8 to 59 fermions held together by a Gaussian well

N identical fermions move in the three-dimensional continuum at zero total momentum, with H = Σpᵢ²/2m + Σv(rᵢⱼ) over all pairs and v(r) = −20 exp(−r²). Units are ħ = m = 1. They have three spin states. Bound the bottom E of the spectrum when these hold 3 + 3 + 2, 4 + 4 + 3, 10 + 10 + 9 or 20 + 20 + 19 particles.

Bounds are rounded outwards (lower ones down, upper ones up), with each boson energy in the summary rounded up. Gaps come from the printed numbers.

Pairs. At zero total momentum H is the sum over pairs of ap² + v with a = 2/N (Hall–Post), so an even pair is above that operator's lowest even level, and an odd pair above its lowest odd one (0 if there is none). Even pairs outnumber odd ones by at most Σ(column − row) over the Young diagram whose columns are the spin populations.
Stars. H is also half the sum, over each choice of a central particle, of the others moving independently around it in ap² + v with a = 1/(N − 1) (Lévy-Leblond). They must fill its levels by Pauli's rule. Let Fₙ be the sum of the lowest n states; labels such as 1p count the levels within a partial wave. A spin state with n particles then contributes [(N − n)Fₙ + nFₙ₋₁]/2.
Upper bounds come from determinants of oscillator orbitals, the lowest being exp(−r²/2s), filled in the order x, y, z, xx, xy, xz, yy, …. With Q quanta, their internal kinetic energy is (Q + (3/2)(N − 1))/2s, and their potential energy is a sum of Talmi integrals Iₖ, the means of v in the densities r²ᵏ exp(−r²/2s). As v is concave in r², any tangent α + λr² lies above it, and that solvable problem bounds E from the same side (envelope theory).

N = 3 + 3 + 2. At a = 1/4 the even and odd levels are at least −13.78 and −9.97. The diagram gives 0, so at least 14 of the 28 pairs are odd, and E ≥ 14 × (−13.78) + 14 × (−9.97) ≥ −332.5. At a = 1/7 the lowest states are at or above −15.21 (1s) and −12.20 (1p ×3), so E ≥ 5 F₃ + 6 F₂ + F₁ = 5 × (−39.61) + 6 × (−27.41) + 1 × (−15.21) ≥ −377.8. The determinant has Q = 5 and ⟨H⟩ = 7.75/s + 12I₀ + 12I₁ + 4I₂. At s = 0.0698, I₀, I₁, … ≈ −16.4400, −14.4261, −12.6589, so ⟨H⟩ ≈ 111.032 − 421.029 and E ≤ −309.9. The tangent at r = 0.534 has α ≈ −19.33 and λ ≈ 15.04, so E ≤ 28α + 15.5√(16λ) ≤ −300.7.

N = 4 + 4 + 3. At a = 2/11 the even and odd levels are at least −14.63 and −11.30. The diagram gives −5, so at least 30 of the 55 pairs are odd, and E ≥ 25 × (−14.63) + 30 × (−11.30) ≥ −704.8. At a = 1/10 the lowest states are at or above −15.95 (1s) and −13.38 (1p ×3), so E ≥ 7 F₄ + 8 F₃ + 1.5 F₂ = 7 × (−56.09) + 8 × (−42.71) + 1.5 × (−29.33) ≥ −778.4. The determinant has Q = 8 and ⟨H⟩ = 11.5/s + (79/4)I₀ + (53/2)I₁ + (35/4)I₂. At s = 0.0576, I₀, I₁, … ≈ −16.982, −15.228, −13.655, so ⟨H⟩ ≈ 199.7 − 858.4 and E ≤ −658.7. The tangent at r = 0.498 has α ≈ −19.4778 and λ ≈ 15.6071, so E ≤ 55α + 23√(22λ) ≤ −645.0.

N = 10 + 10 + 9. At a = 2/29 the even and odd levels are at least −16.61 and −14.44. The diagram gives −98, so at least 252 of the 406 pairs are odd, and E ≥ 154 × (−16.61) + 252 × (−14.44) ≥ −6197. At a = 1/28 the lowest states are at or above −17.54 (1s), −15.94 (1p ×3), −14.43 (2s) and −14.38 (1d ×5), so E ≥ 19 F₁₀ + 20 F₉ + 4.5 F₈ = 19 × (−151.69) + 20 × (−137.31) + 4.5 × (−122.93) ≥ −6182. The determinant has Q = 43 and ⟨H⟩ = 42.5/s + (5497/64)I₀ + (2987/16)I₁ + (59/32)I₂ + (1491/16)I₃ + (2457/64)I₄. At s = 0.0341, I₀, I₁, … ≈ −18.1155, −16.9589, −15.8762, −14.8626, −13.9136, so ⟨H⟩ ≈ 1246 − 6670 and E ≤ −5424. The tangent at r = 0.444 has α ≈ −19.66 and λ ≈ 16.42, so E ≤ 406α + 85√(58λ) ≤ −5358.

N = 20 + 20 + 19. At a = 2/59 the even and odd levels are at least −17.60 and −16.04. The diagram gives −493, so at least 1102 of the 1711 pairs are odd, and E ≥ 609 × (−17.60) + 1102 × (−16.04) ≥ −28395. At a = 1/58 the lowest states are at or above −18.28 (1s), −17.15 (1p ×3), −16.06 (2s), −16.03 (1d ×5), −14.98 (2p ×3) and −14.94 (1f ×7), so E ≥ 39 F₂₀ + 40 F₁₉ + 9.5 F₁₈ = 39 × (−315.46) + 40 × (−300.52) + 9.5 × (−285.58) ≥ −27037. The determinant has Q = 132 and ⟨H⟩ = 109.5/s + ⟨V⟩. At s = 0.0234, ⟨H⟩ ≈ 4679.5 − 28895.8 and E ≤ −24216. The tangent at r = 0.412 has α ≈ −19.7425 and λ ≈ 16.8776, so E ≤ 1711α + 219√(118λ) ≤ −24006.

Summary. The first bound puts every pair in the even level. The gap is between the best lower bound and the upper one, relative to the size of the lower bound.
N | no Pauli rule | parity | stars | upper bound | gap
3 + 3 + 2 | −385.9 | −332.5 | −377.8 | −309.9 | 6.8% (parity)
4 + 4 + 3 | −804.7 | −704.8 | −778.4 | −658.7 | 6.5% (parity)
10 + 10 + 9 | −6744 | −6197 | −6182 | −5424 | 12% (stars)
20 + 20 + 19 | −30114 | −28395 | −27037 | −24216 | 10% (stars)
Subtracting the energy of a Gaussian state of as many bosons proves that antisymmetry costs at least −332.5 + 385.4 = 52.9 for N = 8, −704.8 + 804.2 = 99.4 for N = 11, −6182 + 6742 = 560 for N = 29 and −27037 + 30102 = 3065 for N = 59.